Two bosons in a double well, in one dimension

Two bosons (ħ = m = 1) move in the continuum on the whole line, in the potential v(x) = −2/cosh²(x + 1.25) − 2/cosh²(x − 1.25). They have the Gaussian repulsion w(r) = exp(−r²). E is the lowest level, and E′ the second level.

Bounds, including those on v, orbital energies and Onsager's cost, are rounded outwards (lower ones down, upper ones up). Gaps come from the printed numbers.

Cutting the line at ±9 with Neumann conditions can only lower E, and v ≥ −0.001 outside. With one or two particles out there, their repulsion dropped and the rest bounded as below, the energy is at least −1.470 − 0.001 = −1.471 or −2 × 0.001 = −0.002. So a lower bound for |x| < 9 holds on the whole line, up to −1.471.

Inside the cuts, orbitals 1 to 6 have energies of at least −1.470, −1.158, −0.290, −0.002, 0.030, 0.106. Dropping w gives E ≥ −2 × 1.470 = −2.940.

Onsager: w is positive definite, so the two particles with countercharges 0.7 and 0.7 at −1.25 and 1.25 have energy ≥ 0, self-terms included. In place of their repulsion, v gains 0.7w(|x + 1.25|) + 0.7w(|x − 1.25|), at a cost of ½(2 + 0.7² + 0.7²)w(0) + 0.49w(2.5) ≤ 1.491. The new levels inside the cuts give E ≥ −2 × 0.957 − 1.491 = −3.405, worse than dropping w.

A preliminary trial state gives E ≤ −2.68. Bazley's inequality w ≥ P[P(w + c)⁻¹P]⁻¹P − c holds for any projection P and shift c > 0. If P keeps the orbital products with energy under the cutoff −2.68 + c, all others stay at or above −2.68, and a finite matrix gives the bound. For the orbitals (1,1) alone, ⟨w⟩ ≈ 0.377 would become 1/7.469 − 0.05 ≈ 0.084 at c = 0.05. The cutoff −2.63 keeps one state and gives −2.856. The best trial state's main configurations in the first eight orbitals have these uncertified weights.
orbitals | energy | in that matrix's lowest state | in the best trial state (hard-wall orbitals)
(1,1) | −2 × 1.470 = −2.940 | 1.0000 | 0.8630
(2,2) | −2 × 1.158 = −2.316 | left out | 0.1221
(1,3) | −1.470 − 0.290 = −1.760 | left out | 0.0117
(3,3) | −2 × 0.290 = −0.580 | left out | 0.0011
(2,4) | −1.158 − 0.002 = −1.160 | left out | 0.0006
(2,6) | −1.158 + 0.106 = −1.052 | left out | 0.0004
(1,5) | −1.470 + 0.030 = −1.440 | left out | 0.0002
all others | – | under 0.0005 | 0.0009

Rayleigh–Ritz with walls at ±9 gives upper bounds, and gaps are relative to w's effect, 0.253.
c | cutoff | Neumann states | lower | upper | gap | time
0.05 | −2.63 | 1 | −2.86 | −2.56 | 119% | 30 ms
0.7 | −1.98 | 3 | −2.703 | −2.661 | 17% | 20 ms
1.5 | −1.18 | 9 | −2.691 | −2.679 | 4.7% | 30 ms
3 | 0.32 | 37 | −2.6870 | −2.6854 | 0.63% | 30 ms
5 | 2.32 | 96 | −2.68664 | −2.68642 | 0.087% | 40 ms
10 | 7.32 | 231 | −2.6865960 | −2.6865905 | 0.0022% | 70 ms
So −2.6865960 ≤ E ≤ −2.6865905. The trial state has ⟨w⟩ ≈ 0.155 and largest natural occupations 1.749, 0.247, 0.004, under 0.001, with 1.00 and 1.00 particles nearest to x = −1.25 and 1.25.

The same method encloses the other states.
state | bound without w (inside the cuts) | main orbitals and weight | lower | upper | minus E
second level | −2.628 | (1,2), 95% | −2.1133295 | −2.1133278 | [0.5732610, 0.5732682]
third level | −2.316 | (2,2), 83% | −1.9308906 | −1.9308891 | [0.7556999, 0.7557069]

Other repulsions give:
w | E | E′ − E
0.1 exp(−r²) | [−2.90338, −2.90336] | [0.33398, 0.33402]
0.25 exp(−r²) | [−2.85409, −2.85408] | [0.36874, 0.36876]
0.5 exp(−r²) | [−2.78499, −2.78498] | [0.43322, 0.43325]
1.5 exp(−r²) | [−2.62322, −2.62321] | [0.70160, 0.70163]